Classical Heisenberg spins on the honeycomb lattice, with J₁, J₂ and J₃

The infinite honeycomb lattice consists of the integer points (x, y) with x − y not divisible by 3, with metric R² = x² + xy + y². Each site has a classical unit vector S in three dimensions, and H = Σ J Sᵢ·Sⱼ, counting each pair once, with couplings labelled by symmetry class.

class | R² | example | pairs per site
1 | 1 | (1,0) to (0,1) | 3/2
2 | 3 | (2,0) to (0,1) | 3
3 | 4 | (−1,0) to (1,0) | 3/2

Bound the ground-state energy per site, E₀, for (J₁, J₂, J₃) = (10, 2, −1), (8, 3, 2), (12, 4, 1) and (20, 9, 11).

Decimal bounds are rounded outwards (lower ones down, upper ones up). The field that saturates the spins is rounded up, and gaps come from the printed bounds.

The Luttinger–Tisza method relaxes |S| = 1 on every site to ⟨|S|²⟩ = 1 on average. The energy is then a quadratic form in Fourier modes, so E₀ ≥ min λ(k), where λ is the lowest eigenvalue of Λ = ½ Σ J e^(ik·r), summed over the separations r from one sublattice to another. Here k·r = ux + vy, and the sublattices are those of (0,1) and (1,0). The nonzero upper entries are
Λ₁₁ = Λ₂₂ = J₂(cos(2u−v) + cos(u+v) + cos(u−2v))
Λ₁₂ = (1/2)J₁(e^(i(u−v)) + e^(iv) + e^(−iu)) + (1/2)J₃(e^(2iu) + e^(−2iv) + e^(i(−2u+2v)))

Symmetric points of the zone, with some exact eigenvalues, are:
k₁ = (0°, 0°): (6J₂ − 3J₁ − 3J₃)/2, (3J₁ + 6J₂ + 3J₃)/2
k₂ = (120°, 0°): −3J₂/2 (×2)
k₃ = (120°, 60°): (J₁ − 2J₂ − 3J₃)/2, (3J₃ − J₁ − 2J₂)/2

For (10, 2, −1), in terms of each class's mean C = ⟨Sᵢ·Sⱼ⟩, the energy per site is E = 15C₁ + 6C₂ − (3/2)C₃ ≥ −45/2. A squared sum of the spins a, b, c, … of a cluster is never negative, and averaging it over the cluster's symmetry images constrains these means. Brackets give the classes of its pairs. Elaborate squares can do better than simple ones, but are listed only where they match the best bound from λ.
On the centred triangle a (1,−1), b (1,0), c (2,0), d (0,1) [ab, bc, bd in class 1; ac, ad, cd in 2], L₁ = ⟨|a + 2b + c + d|²⟩ = 7 + 12C₁ + 6C₂ ≥ 0.
On the sites of L₁, ⟨|a + b + c + d|²⟩ = 4 + 6C₁ + 6C₂, so L₂ = 2 + 3C₁ + 3C₂ ≥ 0.
On the rectangle a (0,−1), b (−1,0), c (1,0), d (0,1) [ab, cd in 1; ac, bd in 2; ad, bc in 3], ⟨|a + b − c − d|²⟩ = 4 + 4C₁ − 4C₂ − 4C₃, so L₃ = 1 + C₁ − C₂ − C₃ ≥ 0. So E + 19/2 = L₁ + (1/2)L₂ + (3/2)L₃ ≥ 0.
In floating point, λ = −15/2, −3, −17/2 at the symmetric points. The least found is −9.1378, at k = (37.8°, −37.8°). A grid of N steps along each reciprocal period misses at most B(2π/N)²/8, where B sums bounds on Λ's second derivatives in those phases. With B = 52/3, the grids N = 8, 64, 8192 (refined only where needed, in interval arithmetic) have the least λ = −8.9986, −9.1375, −9.1378, and so prove E₀ ≥ −10.4, −9.159, −9.1379.
Coplanar spins at azimuth k·r + φ on the site at r (one φ for each sublattice), with k = (37.8°, −37.8°), φ = (0°, −167.8°), all at polar angle 90° (as whenever none is given), have C = (−0.61402, 0.06857, 0.22598) and E ≤ −9.1378. So −9.1379 ≤ E₀ ≤ −9.1378. Relative to the size of the upper bound, the gaps were 146% (bonds), 4.0% (squares) and 0.0011% (Luttinger–Tisza, all from the grid and rounding). The lower bound used only ⟨|S|²⟩ = 1, so it holds for every mode. The uniform mode has eigenvalue 39/2, so at magnetization M, E ≥ −9.1379 + 28.6379M², and a field h ≥ 57.28, which adds −hM, saturates the spins.

For (8, 3, 2), E = 12C₁ + 9C₂ + 3C₃ ≥ −24.
On the regular hexagon a (1,0), b (2,0), c (0,1), d (2,1), e (0,2), f (1,2) [ab, ac, bd, ce, df, ef in 1; ad, ae, bc, bf, cf, de in 2; af, be, cd in 3], ⟨|a + b + c + d + e + f|²⟩ = 6 + 12C₁ + 12C₂ + 6C₃, so L₄ = 1 + 2C₁ + 2C₂ + C₃ ≥ 0. So E + 13/2 = (1/2)L₁ + 3L₄ ≥ 0.
Here λ = −6, −9/2, −4 at the symmetric points. The least found is −13/2, at k = (60°, 0°).
Coplanar spins with k = (60°, 0°), φ = (0°, 180°) have C = (−2/3, 1/6, 0) and E = −13/2. So E₀ = −13/2. The gaps were 269% (bonds) and 0 (squares).

For (12, 4, 1), E = 18C₁ + 12C₂ + (3/2)C₃ ≥ −63/2. Better, E + 21/2 = L₁ + L₂ + (3/2)L₄ ≥ 0.
Here λ = −15/2, −6, −17/2 at the symmetric points. The least found is −61/6, at k = (70.5°, 0°). With B = 80/3, the grids N = 8, 64, 8192 have the least λ = −10.1119, −10.1657, −61/6, and so prove E₀ ≥ −12.2, −10.198, −10.1667.
Coplanar spins with k = (70.5°, 0°), φ = (0°, 180°) have C = (−0.55587, −0.03651, 0.18476) and E ≤ −10.1666. So −10.1667 ≤ E₀ ≤ −10.1666. The gaps were 210% (bonds), 3.3% (squares) and 0.00098% (Luttinger–Tisza, all from the grid and rounding).

For (20, 9, 11), E = 30C₁ + 27C₂ + (33/2)C₃ ≥ −147/2. Better, E + 39/2 = (27/2)L₄ + 3(1 + C₁) + 3(1 + C₃) ≥ 0.
Here λ = −39/2, −27/2, −31/2 at the symmetric points. The least found is −39/2, at k₁.
Collinear spins with k = (0°, 0°), φ = (0°, 180°) have C = (−1, 1, −1) and E = −39/2. So E₀ = −39/2. The gaps were 277% (bonds) and 0 (squares).